Freezing one spin at a time: a lower bound for cycl[3.3.3]azine in the Hubbard model

The molecule is C₁₂H₉N, with the SMILES C1=CC2=CC=CC3=CC=CC(=C1)N23. Its 13 heavy atoms, numbered in that order, have one π orbital each, and the 15 bonds are 1–2–…–12, 1–12, 3–13, 7–13 and 11–13. The Hamiltonian is H = −t Σ hᵢⱼ + Σ εᵢnᵢ + U Σ nᵢ↑nᵢ↓, where hᵢⱼ = Σσ (c†ᵢσ cⱼσ + h.c.) hops along a bond. Here t = 1 and U = 6, so energies are in units of t. The site energy εᵢ is −4.5 on nitrogen 13, and 0 elsewhere.

We bound E₀, the lowest energy of this finite lattice model with 14 π electrons, from below using only 13×13 matrices.

Bounds are rounded outwards (lower ones down, upper ones up), unless marked “about”. Gaps and percentages come from the printed numbers.

The Hückel levels are −5.136, −1.799, −1.732 (twice), −1 (twice), 0, 0.305, 1 (twice), 1.732 (twice) and 2.131, so 14 free electrons close a shell below a gap of 0.305. Minimizing the one-body part and the interaction separately gives about −18.80. From above, the best determinant found, which breaks spin symmetry with |n↑ − n↓| up to 0.89, gives −7.489 and a matrix-product state of bond dimension 200 gives E₀ ≤ −8.724, a correlation energy of 1.235.

Every multiplet has a state with seven electrons of each spin. Write H = H↑ + H↓, where H↑ has the up spins' one-body terms and half of the interaction. The down electrons don't move in H↑ (a Falicov–Kimball model), so its minimum is found by freezing them on seven atoms, raising those by 3, and filling the lowest seven levels. H↓ has the same minimum. There are 1,716 patterns, in 308 symmetry classes, and all were bounded in interval arithmetic in 0.03 s. These are the lowest eight and the highest two. A bond is cut if just one of its ends holds a frozen electron.

frozen on | equivalent patterns | bonds cut | moving electrons there | energy ≥
{1, 2, 3, 5, 7, 9, 11} | 6 | 13 | 1.61 | −5.7746
{1, 3, 5, 6, 7, 8, 11} | 6 | 11 | 1.56 | −5.5799
{2, 3, 4, 6, 8, 10, 12} | 3 | 11 | 1.59 | −5.5276
{1, 3, 5, 7, 8, 9, 10} | 6 | 10 | 1.57 | −5.5211
{1, 3, 4, 5, 6, 8, 11} | 6 | 10 | 1.55 | −5.5142
{1, 2, 4, 6, 8, 10, 12} | 3 | 10 | 1.59 | −5.4878
{1, 3, 5, 6, 7, 8, 10} | 6 | 10 | 1.55 | −5.4830
{1, 2, 3, 4, 6, 8, 11} | 6 | 10 | 1.55 | −5.4807
{2, 3, 4, 5, 6, 7, 13} | 6 | 3 | 2.18 | −3.1187
{1, 2, 3, 4, 5, 6, 13} | 6 | 4 | 2.18 | −3.0452

With {1, 2, 3, 5, 7, 9, 11} frozen, the filled levels are −4.900, −0.893, −0.791, −0.585, −0.303, −0.099 and 1.796, and the next is 3.169. Before rounding, the filled levels add up to the table's first energy, so E₀ ≥ 2×(−5.7746) = −11.5492. That closes 72% of the distance from −18.80 to the upper bound and leaves 229% of the correlation energy.

Nothing yet makes the frozen and the moving electrons share one density, as the two spins do at Sᶻ = 0 in any multiplet. Adding Σ wᵢ(nᵢ↑ − nᵢ↓) to H↑ and subtracting it from H↓ leaves H unchanged, and keeps the halves mirror images. A moving electron now pays wᵢ and a frozen one −wᵢ. The table gives mean densities per spin and atom for the pattern above, each rounded on its own, and tuned values of w, with w₁ = 0.

equivalent atoms | frozen | moving | trial state | w
1, 5, 9 | 1 | 0.18 | 0.50 | 0
2, 4, 6, 8, 10, 12 | 1/6 | 0.83 | 0.50 | 0.03
3, 7, 11 | 1 | 0.18 | 0.51 | −0.03
13 | 0 | 0.96 | 0.93 | 0.72

lowest patterns now | bonds cut | filled levels' sum ≥ | Σw over the pattern | energy ≥
{1, 3, 5, 7, 9, 11, 13} | 12 | −4.3983 | 0.63 | −5.0283
{2, 3, 4, 6, 8, 10, 12} | 11 | −4.8505 | 0.15 | −5.0005
{1, 2, 4, 6, 8, 10, 12} | 10 | −4.8190 | 0.18 | −4.9990
{2, 4, 6, 8, 10, 12, 13} | 15 | −4.0951 | 0.9 | −4.9951
{1, 2, 3, 5, 7, 9, 11} | 13 | −4.9519 | −0.06 | −4.8919
{2, 4, 6, 8, 9, 10, 11} | 9 | −4.7150 | 0.12 | −4.8350

So E₀ ≥ 2×(−5.0283) = −10.0566, and the gap shrinks by 53%, to 108% of the correlation energy. For other electron numbers N the same steps give:

U | N | a lowest pattern at w = 0 | bonds cut | E₀ ≥ | with tuned w | E₀ ≤ (determinant)
6 | 12 | {1, 3, 4, 6, 7, 9} | 10 | −16.789 | −13.767 | −10.681
6 | 16 | {1, 2, 3, 4, 5, 6, 7, 11} | 7 | −1.532 | −0.229 | 2.829